Intermediate Hamiltonians for the attractive Hellmann potential

In the continuum in three dimensions, H = −½∇² + V(r) in atomic units, with V(r) = −(1 + 10e^(−2r))/r. Bound the lowest level E with ℓ = 0 and with ℓ = 1, by splitting off a solvable Coulomb Hamiltonian H₀ and projecting the rest on N functions. Errors, in brackets, are relative to the binding energy.

Bounds are rounded outwards (lower ones down, upper ones up), and the Sturmians' κ and Z in the safe direction. Errors come from the printed numbers.

Write H = H₀ + W with W > 0. By Cauchy–Schwarz, W ≥ Σ|i⟩(B⁻¹)ᵢⱼ⟨j| for any N functions, where Bᵢⱼ = ⟨i|1/W|j⟩. Bazley takes H₀'s lowest eigenstates, so the levels are bounded below by those of an N×N matrix, but capped at the first level of H₀ that is left out. Ritz's upper bound uses ⟨i|W|j⟩ in place of B⁻¹. Integrals and eigenvalues are enclosed in interval arithmetic, and errors are measured from the middle of a validated node count's interval. The tables give that matrix's lowest eigenvalue, the cap, and the resulting bounds.

For ℓ = 0, −42.9561801 < E < −42.9561800, and the next level is between −3.1501 and −3.1500. The base potential −11/r leaves W = 10(1 − e^(−2r))/r. H₀'s levels begin −60.5, −121/8 and −121/18, and its first two reduced radial functions are r e^(−11r) and (1 − 11r/2)r e^(−11r/2). In the first, ⟨1/W⟩ ≈ 0.0572297, whose inverse 17.4734 replaces ⟨W⟩ = 1265/72 ≈ 17.5694. For N = 2, with normalized functions, B ≈ [[0.057229716, −0.0029441254], [−0.0029441254, 0.082854963]] and B⁻¹ ≈ [[17.50544, 0.6220292], [0.6220292, 12.09139]].
N | matrix's lowest | cap | lower | Ritz | lower, next level
1 | −43.0266 | −121/8 | −43.027 (0.16%) | −42.930 (0.061%) | −15.2 (383%)
2 | −43.0042 | −121/18 | −43.005 (0.11%) | −42.944 (0.028%) | −6.73 (114%)
3 | −42.9997 | −121/32 | −43.000 (0.10%) | −42.9467 (0.022%) | −3.79 (20%)
4 | −42.9979 | −2.42 | −42.998 (0.097%) | −42.9475 (0.020%) | −3.174 (0.76%)
6 | −42.9966 | −121/98 | −42.997 (0.095%) | −42.9480 (0.019%) | −3.174 (0.76%)

Bound Coulomb states are not complete, but the Sturmians Sₙ, which are r e^(−κr) times Laguerre polynomials orthonormal in the weight 1/r, are. With a base −Z/r, they make H₀ + ½κ² diagonal, with entries κ(n + 1) − Z for n = 0, 1, …. Projecting W on Sₙ/r then proves E ≥ −½κ² if that diagonal plus B⁻¹ is positive, and no omitted entry is negative. Any Z ≥ 11 keeps W positive, and Z is taken about as large as the omitted entries allow. The Ritz column uses its own κ, at which −½κ² is its result. For N = 1, κ = 9.2744 and Z = 18.5 give the entries −9.2256 and 0.0488, and B⁻¹ ≈ 9.225621 lifts the first to 0.000021. For N = 2, κ = 9.26921 and Z = 27 give the entries −17.73079, −8.46158 and 0.80763. Then B ≈ [[0.0562287781, 0.00334097127], [0.00334097127, 0.0526322637]], and the sum [[0.12102882, −1.1331911], [−1.1331911, 10.610105]] has determinant 6.4×10⁻⁶.
N | κ | Z | lower | Sturmian Ritz | time
1 | 9.2744 | 18.5 | −43.008 (0.12%) | −41.5 (3.4%) | 30 ms
2 | 9.26921 | 27 | −42.9592 (0.0070%) | −42.907 (0.11%) | 0.1 s
3 | 9.2688952 | 37 | −42.956210 (0.000070%) | −42.9543 (0.0044%) | 0.2 s
From below, two Sturmians beat the best result with six bound states.

For ℓ = 1, −2.29798 < E < −2.29797, and the next level is between −0.1257 and −0.1256. With the base −11/r, H₀'s levels begin −121/8, −121/18 and −121/32, and its first two reduced radial functions are r²e^(−11r/2) and (1 − 11r/6)r²e^(−11r/3). In the first, ⟨1/W⟩ ≈ 0.0767402, whose inverse 13.0310 replaces ⟨W⟩ = 382800/28561 ≈ 13.4029. For N = 2, with normalized functions, B ≈ [[0.07674018, −0.01128066], [−0.01128066, 0.1287117]] and B⁻¹ ≈ [[13.2011, 1.15698], [1.15698, 7.87070]].
N | matrix's lowest | cap | lower | Ritz | lower, next level
1 | −2.094 | −121/18 | −6.73 (193%) | −1.72 (25%) | −6.73 (5260%)
2 | −2.3109 | −121/32 | −3.79 (65%) | −2.272 (1.1%) | −3.79 (2920%)
3 | −2.3113 | −2.42 | −2.42 (5.3%) | −2.277 (0.91%) | −2.42 (1830%)
4 | −2.3113 | −121/72 | −2.312 (0.61%) | −2.280 (0.78%) | −1.69 (1250%)
6 | −2.3112 | −121/128 | −2.312 (0.61%) | −2.282 (0.70%) | −0.946 (653%)
The cap sets the lower bound on E at N = 1, 2 and 3.

With Sturmians, the entries are κ(n + 2) − Z. For N = 1, κ = 3.67 and Z = 11 give the entries −3.66 and 0.01, and B⁻¹ ≈ 5.52158 lifts the first to 1.9. For N = 2, κ = 2.75 and Z = 11 give the entries −5.5, −2.75 and 0. Then B ≈ [[0.1530977, 0.04071883], [0.04071883, 0.1574559]], and the sum [[1.51422, −1.81391], [−1.81391, 4.07007]] has determinant 2.9.
N | κ | Z | lower | Sturmian Ritz | time
1 | 3.67 | 11 | −6.74 (193%) | none found | 30 ms
2 | 2.75 | 11 | −3.79 (65%) | −0.34 (85%) | 0.1 s
3 | 2.23 | 11.1 | −2.49 (8.4%) | −1.63 (29%) | 0.2 s
4 | 2.169 | 12.9 | −2.353 (2.4%) | −2.04 (11%) | 0.3 s
6 | 2.1462 | 17.1 | −2.3031 (0.22%) | −2.259 (1.7%) | 0.4 s
From below, six Sturmians beat the best result with six bound states.